Charge transfer with five strictly correlated electrons on 9 sites of a square lattice

A finite lattice model has five electrons, at most two per site. The sites are A (0,0), B (1,0), C (2,0), D (0,1), E (1,1), F (2,1), G (3,1), H (1,2), J (2,2):

  A B C
  D E F G
    H J

The Coulomb pair energy 60/r is rounded to w = 60, 42, 30, 27, 21, 20, 19 at squared distances r² = 1, 2, 4, 5, 8, 9, 10. A pair on one site has w = 180. For 0 ≤ x ≤ 0.9 the mean occupations are ρ = A 0.4, B 1.3 − x, C 0.6, D x, E 0.9 − x, F 1.5 − x, G x, H 0.3, J x. A plan is a mixture of configurations (lists of occupied sites) with these means, and V(x) is the least mean repulsion of any plan.

The pair energies are
    A   B   C   D   E   F   G   H   J
A 180  60  30  60  42  27  19  27  21
B     180  60  42  60  42  27  30  27
C         180  27  42  60  42  27  30
D             180  60  30  20  42  27
E                 180  60  30  60  42
F                     180  60  42  60
G                         180  27  42
H                             180  60
J                                 180

Lower bounds. For a potential u on the sites, let c be the least of repulsion minus summed u over the 882 configurations. Averaging over a plan gives V(x) ≥ c + Σ u_i ρ_i(x), a line of slope u_D + u_G + u_J − u_B − u_E − u_F. Each u below is optimal at the stated x, and a configuration that attains c is in brackets.
1. At x = 0, u = (0, 168, 66, 0, 96, 183, 0, 0, 0) has c = 483 − 513 = −30 (ABCEF) and Σuρ = 618.9 − 447x, so V ≥ 588.9 − 447x.
2. At x = 0.9, u = (0, 26, 41, 19, 41, 74, 20, 26, 41) has c = 372 − 175 = 197 (ACDFJ) and Σuρ = 214.1 − 61x, so V ≥ 411.1 − 61x.
3. Lines 1 and 2 cross at x ≈ 0.46, where u = (0, 67, 52, 1, 77, 170, 12, 11, 14) has c = 427 − 326 = 101 (ABEFG) and Σuρ = 445.9 − 287x, so V ≥ 546.9 − 287x.
4. Lines 1 and 3 cross at x ≈ 0.26, where u = (2, 155, 56, 2, 83, 173, 0, 2, 2) has c = 483 − 469 = 14 (ABCEF) and Σuρ = 570.7 − 407x, so V ≥ 584.7 − 407x.
5. Lines 2 and 3 cross at x ≈ 0.60, where u = (8, 41, 41, 9, 51, 87, 13, 0, 15) has c = 361 − 149 = 212 (ABFGH) and Σuρ = 257.5 − 142x, so V ≥ 469.5 − 142x.
6. Lines 1 and 4 cross at x ≈ 0.11, where u = (0, 155, 56, 0, 83, 173, 0, 0, 0) has c = 483 − 467 = 16 (ABCEF) and Σuρ = 569.3 − 411x, so V ≥ 585.3 − 411x.
7. Lines 3 and 4 cross at x ≈ 0.32, where u = (0, 71, 56, 3, 81, 176, 8, 5, 8) has c = 427 − 336 = 91 (ABEFG) and Σuρ = 464.3 − 309x, so V ≥ 555.3 − 309x.
8. Lines 3 and 5 cross at x ≈ 0.53, where u = (0, 64, 49, 1, 74, 97, 21, 8, 23) has c = 427 − 256 = 171 (ABEFG) and Σuρ = 327.1 − 190x, so V ≥ 498.1 − 190x.
9. Lines 2 and 5 cross at x ≈ 0.72, where u = (0, 33, 48, 16, 45, 81, 20, 28, 43) has c = 372 − 188 = 184 (ACDFJ) and Σuρ = 242.1 − 80x, so V ≥ 426.1 − 80x.
10. Lines 3 and 7 cross at x ≈ 0.38, where u = (0, 71, 56, 3, 81, 176, 14, 11, 14) has c = 427 − 342 = 85 (ABEFG) and Σuρ = 466.1 − 297x, so V ≥ 551.1 − 297x.
11. Lines 3 and 8 cross at x ≈ 0.50, where u = (0, 67, 52, 1, 77, 100, 21, 11, 23) has c = 427 − 265 = 162 (ABEFG) and Σuρ = 340.9 − 199x, so V ≥ 502.9 − 199x.
12. Lines 5 and 8 cross at x ≈ 0.60, where u = (0, 62, 47, 1, 72, 93, 19, 6, 21) has c = 427 − 246 = 181 (ABEFG) and Σuρ = 314.9 − 186x, so V ≥ 495.9 − 186x.
13. Lines 2 and 9 cross at x ≈ 0.79, where u = (0, 31, 46, 16, 43, 79, 20, 28, 43) has c = 372 − 184 = 188 (ACDFJ) and Σuρ = 233.5 − 74x, so V ≥ 421.5 − 74x.
14. Lines 3 and 10 cross at x = 0.42, where u = (1, 70, 55, 0, 78, 171, 13, 12, 15) has c = 427 − 333 = 94 (ABEFG) and Σuρ = 454.7 − 291x, so V ≥ 548.7 − 291x.

Upper bounds. At both ends, and wherever the highest line changes, a plan attains it:
x = 0: 0.3 ABCEF + 0.2 BBEFF + 0.2 BCEFH + 0.1 ABEFF + 0.1 BBFFH + 0.1 BCEFF costs 0.3·483 + 0.2·768 + 0.2·483 + 0.1·600 + 0.1·672 + 0.1·666 = 588.9.
Lines 1 and 6, x = 3.6/36 = 0.1: 0.2 ABCEF + 0.2 ABEFF + 0.2 BCEFH + 0.1 BBDFF + 0.1 BBFFH + 0.1 BCEFG + 0.1 BCEFJ costs 0.2·483 + 0.2·600 + 0.2·483 + 0.1·672 + 0.1·672 + 0.1·483 + 0.1·483 = 544.2.
Lines 6 and 4, x = 0.6/4 = 0.15: 0.2 BCEFH + 0.15 ABCEF + 0.15 ABEFG + 0.15 BCEFJ + 0.1 ABEFF + 0.1 BBFFH + 0.1 BCDFF + 0.05 BBDFF costs 0.2·483 + 0.15·483 + 0.15·427 + 0.15·483 + 0.1·600 + 0.1·672 + 0.1·573 + 0.05·672 = 523.65.
Lines 4 and 7, x = 29.4/98 = 0.3: 0.3 ABEFG + 0.3 BCEFJ + 0.2 BCDFH + 0.1 ABFFH + 0.1 BCDFF costs 0.3·427 + 0.3·483 + 0.2·402 + 0.1·519 + 0.1·573 = 462.6.
Lines 7 and 10, x = 4.2/12 = 0.35: 0.25 ABEFG + 0.2 BCEFJ + 0.15 BCDFH + 0.15 BCDFJ + 0.1 ABFFH + 0.05 ACEFG + 0.05 BCEFG + 0.05 BDFFH costs 0.25·427 + 0.2·483 + 0.15·402 + 0.15·405 + 0.1·519 + 0.05·412 + 0.05·483 + 0.05·522 = 447.15.
Lines 10 and 14, x = 2.4/6 = 0.4: 0.3 BCDFJ + 0.2 ABEFG + 0.1 ABFFH + 0.1 ACEFG + 0.1 BCDFH + 0.1 BCEFJ + 0.1 BEFGH costs 0.3·405 + 0.2·427 + 0.1·519 + 0.1·412 + 0.1·402 + 0.1·483 + 0.1·438 = 432.3.
Lines 14 and 3, x = 1.8/4 = 0.45: 0.4 BCDFJ + 0.15 ABEFG + 0.15 BEFGH + 0.1 ACEFG + 0.05 ABFFH + 0.05 ABFGH + 0.05 ACEFJ + 0.05 BCDFH costs 0.4·405 + 0.15·427 + 0.15·438 + 0.1·412 + 0.05·519 + 0.05·361 + 0.05·414 + 0.05·402 = 417.75.
Lines 3 and 11, x = 44/88 = 0.5: 0.4 BCDFJ + 0.1 ABEFG + 0.1 ABFGH + 0.1 ACEFG + 0.1 ACEFJ + 0.1 BDFGH + 0.1 BEFGH costs 0.4·405 + 0.1·427 + 0.1·361 + 0.1·412 + 0.1·414 + 0.1·362 + 0.1·438 = 403.4.
Lines 11 and 8, x = 4.8/9 = 8/15: 1/3 BCDFJ + 0.2 BDFGH + 2/15 ACEFJ + 0.1 ABFGH + 0.1 ACEFG + 1/15 ABEFG + 1/30 BCEGJ + 1/30 BEFGJ costs (1/3)·405 + 0.2·362 + (2/15)·414 + 0.1·361 + 0.1·412 + (1/15)·427 + (1/30)·402 + (1/30)·450 = 11903/30.
Lines 8 and 12, x = 2.2/4 = 0.55: 0.3 BCDFJ + 0.2 BDFGH + 0.15 ACEFJ + 0.1 ABFGH + 0.1 ACEFG + 0.05 ABEFG + 0.05 BCEGJ + 0.05 BDFGJ costs 0.3·405 + 0.2·362 + 0.15·414 + 0.1·361 + 0.1·412 + 0.05·427 + 0.05·402 + 0.05·377 = 393.6.
Lines 12 and 5, x = 26.4/44 = 0.6: 0.3 BCDFJ + 0.2 BDFGH + 0.1 ABFGH + 0.1 ACEFG + 0.1 ACEFJ + 0.1 ACEGJ + 0.1 BDFGJ costs 0.3·405 + 0.2·362 + 0.1·361 + 0.1·412 + 0.1·414 + 0.1·340 + 0.1·377 = 384.3.
Lines 5 and 9, x = 43.4/62 = 0.7: 0.2 ACEGJ + 0.2 BCDFJ + 0.2 BDFGH + 0.2 BDFGJ + 0.1 ACDFJ + 0.1 ACFGH costs 0.2·340 + 0.2·405 + 0.2·362 + 0.2·377 + 0.1·372 + 0.1·361 = 370.1.
Lines 9 and 13, x = 4.6/6 = 23/30: 4/15 BDFGJ + 1/6 ACDFJ + 2/15 ACEGJ + 2/15 BCDGJ + 2/15 BDFGH + 1/15 ACFHJ + 1/15 CDFGH + 1/30 ACFGH costs (4/15)·377 + (1/6)·372 + (2/15)·340 + (2/15)·344 + (2/15)·362 + (1/15)·384 + (1/15)·377 + (1/30)·361 = 10943/30.
Lines 13 and 2, x = 10.4/13 = 0.8: 0.3 BDFGJ + 0.2 ACDFJ + 0.1 ACEGJ + 0.1 ACGHJ + 0.1 BCDGJ + 0.1 BDFGH + 0.1 CDFGH costs 0.3·377 + 0.2·372 + 0.1·340 + 0.1·325 + 0.1·344 + 0.1·362 + 0.1·377 = 362.3.
x = 0.9: 0.4 BDFGJ + 0.2 ACDGJ + 0.1 ACDFJ + 0.1 ACGHJ + 0.1 CDFGH + 0.1 CDGHJ costs 0.4·377 + 0.2·318 + 0.1·372 + 0.1·325 + 0.1·377 + 0.1·344 = 356.2.
Mixing neighbouring plans attains it in between, so V is exact throughout. Its greatest sag below its end-to-end chord is 56.22, and relative to that the largest gap was 56% with 2 lines, 17% with 3 or 4, 5.3% with 5 to 7, 2.3% with 8, 0.68% with 9, 0.48% with 10, 0.33% with 11, 0.24% with 12 and 0.21% with 13.

At a kink two potentials are optimal, so their difference stops a combination of counts n from fluctuating:
x | slope | in every optimal plan
0.1 | −447 → −411 | 13n(BE) + 10n(CF) = 46
0.15 | −411 → −407 | n(ADHJ) = 1
0.3 | −407 → −309 | 10n(G) + 8n(J) + 5n(FH) + 3n(D) + 2n(C) − 82n(B) = −67, and also n(B) = 1
0.35 | −309 → −297 | n(GHJ) = 1
0.4 | −297 → −291 | n(AHJ) − n(DE) − 2n(F) = −2, and also n(DEF) = 2
0.45 | −291 → −287 | n(D) − n(BC) = −1
0.5 | −287 → −199 | 9n(GJ) − 70n(F) = −61
8/15 | −199 → −190 | n(ADGJ) = 2
0.55 | −190 → −186 | n(AD) − n(F) = 0
0.6 | −186 → −142 | 14n(AD) − 15n(BE) = −1
0.7 | −142 → −80 | 21n(HJ) − 13n(EF) − 15n(AB) = −7, and also n(AB) = 1
23/30 | −80 → −74 | n(BCEF) = 2
0.8 | −74 → −61 | 8n(D) + 5n(AG) + 3n(EHJ) = 16, and also n(ADG) = 2
For any bias b between −407 and −309, V(x) − bx is least at x = 0.3.